Three strictly correlated electrons in a dot of 12 squares

In the continuous plane, the density ρ is constant on unit squares, listed with their lowest corners: A (0,0) 0.1, B (1,0) 0.2, C (2,0) 0.1, D (3,0) 0.1, E (0,1) 0.3, F (1,1) 0.6, G (2,1) 0.3, H (0,2) 0.2, J (1,2) 0.6, K (2,2) 0.2, L (1,3) 0.2, M (2,3) 0.1. Pairs at distance d repel with w = 1/√(d² + 1). V is the least mean repulsion of any plan, a joint distribution of the 3 positions with density ρ.

Bounds on V are rounded outwards (lower ones down, upper ones up), and the constant κ is rounded up. Gaps come from the printed numbers.

With ∫rρ = (4.8, 5.6) and ∫r²ρ = 22.600, the mean d² of a pair is at most (22.600 − 54.4/3) ≈ 4.467, which would need a fixed centre of mass. As w is falling and convex in d², V ≥ 1.283.

A plan on cell centres becomes a continuous one, with the same distances, when all particles slide together across their cells. This one gives V ≤ 1.528:
probability | cells | d² | repulsion, rounded
0.1 | AFJ | 2, 5, 1 | 0.5774 + 0.4082 + 0.7071 = 1.6927
0.1 | BFL | 1, 9, 4 | 0.7071 + 0.3162 + 0.4472 = 1.4705
0.1 | BJM | 4, 10, 2 | 0.4472 + 0.3015 + 0.5774 = 1.3261
0.1 | CFL | 2, 10, 4 | 0.5774 + 0.3015 + 0.4472 = 1.3261
0.1 | DFJ | 5, 8, 1 | 0.4082 + 0.3333 + 0.7071 = 1.4486
0.3 | EGJ | 4, 2, 2 | 0.4472 + 0.5774 + 0.5774 = 1.6020
0.2 | FHK | 2, 2, 4 | 0.5774 + 0.5774 + 0.4472 = 1.6020

For a lower bound, take any plan and round each coordinate up or down at random, independently and without bias, to a mesh of spacing h. That adds a variance of h²/6 on average, so if w″ ≤ κ the repulsion rises by at most κh²/6 for each pair and axis, or κh² in all. Here w″ peaks at d² = 1.5, and κ = 0.203 suffices. Whatever the plan, each cell's weight goes equally to its corners, giving node occupations m. So for any potential u on the nodes, the rounded plan costs at least the mesh bound, Σmu + min(repulsion − Σu), minimized over all their configurations. For h = 1, with an optimal u rounded:
y = 0, x = 0, 1, 2, 3, 4: m = 0.025, 0.075, 0.075, 0.05, 0.025; u = 0.141, 0.255, 0.246, 0.141, 0
y = 1, x = 0, 1, 2, 3, 4: m = 0.1, 0.3, 0.3, 0.125, 0.025; u = 0.347, 0.555, 0.534, 0.338, 0.109
y = 2, x = 0, 1, 2, 3: m = 0.125, 0.425, 0.425, 0.125; u = 0.383, 0.709, 0.712, 0.374
y = 3, x = 0, 1, 2, 3: m = 0.05, 0.25, 0.275, 0.075; u = 0.24, 0.448, 0.46, 0.264
y = 4, x = 1, 2, 3: m = 0.05, 0.075, 0.025; u = 0.148, 0.172, 0.083
Rounded down, Σmu is 1.4457 and the minimum is −0.1139, with particles at (2, 1), (1, 2) and (3, 4).

Finer meshes, with upper bounds from sliding plans across cells of side h (the best of which stands for V in gap/V), give
h | nodes | mesh bound | κh², rounded up | V ≥ | V ≤ | gap/V | time
1 | 21 | 1.331 | 0.203 | 1.128 | 1.528 | 28% | 0.02 s
1/2 | 65 | 1.396 | 0.051 | 1.345 | 1.442 | 6.8% | 0.06 s
1/3 | 133 | 1.408 | 0.023 | 1.385 | 1.429 | 3.1% | 0.2 s
1/4 | 225 | 1.4128 | 0.0127 | 1.4001 | 1.4241 | 1.7% | 1 s
1/6 | 481 | 1.4160 | 0.0057 | 1.4103 | 1.4211 | 0.76% | 11 s

Averages over the finest plan (uncertified):
one electron in | the others' centre | nearest neighbour
A, around (0.5, 0.5) | (1.8, 2.2) | 2.0
B, around (1.5, 0.5) | (1.6, 2.6) | 1.6
C, around (2.5, 0.5) | (1.3, 2.3) | 1.9
D, around (3.5, 0.5) | (1.4, 2.1) | 2.4
E, around (0.5, 1.5) | (2.0, 2.0) | 1.6
F, around (1.5, 1.5) | (1.7, 2.1) | 1.4
G, around (2.5, 1.5) | (1.1, 2.0) | 1.5
H, around (0.5, 2.5) | (1.9, 1.7) | 1.6
J, around (1.5, 2.5) | (1.7, 1.4) | 1.4
K, around (2.5, 2.5) | (1.1, 1.7) | 1.6
L, around (1.5, 3.5) | (1.5, 1.3) | 1.7
M, around (2.5, 3.5) | (1.4, 1.5) | 2.0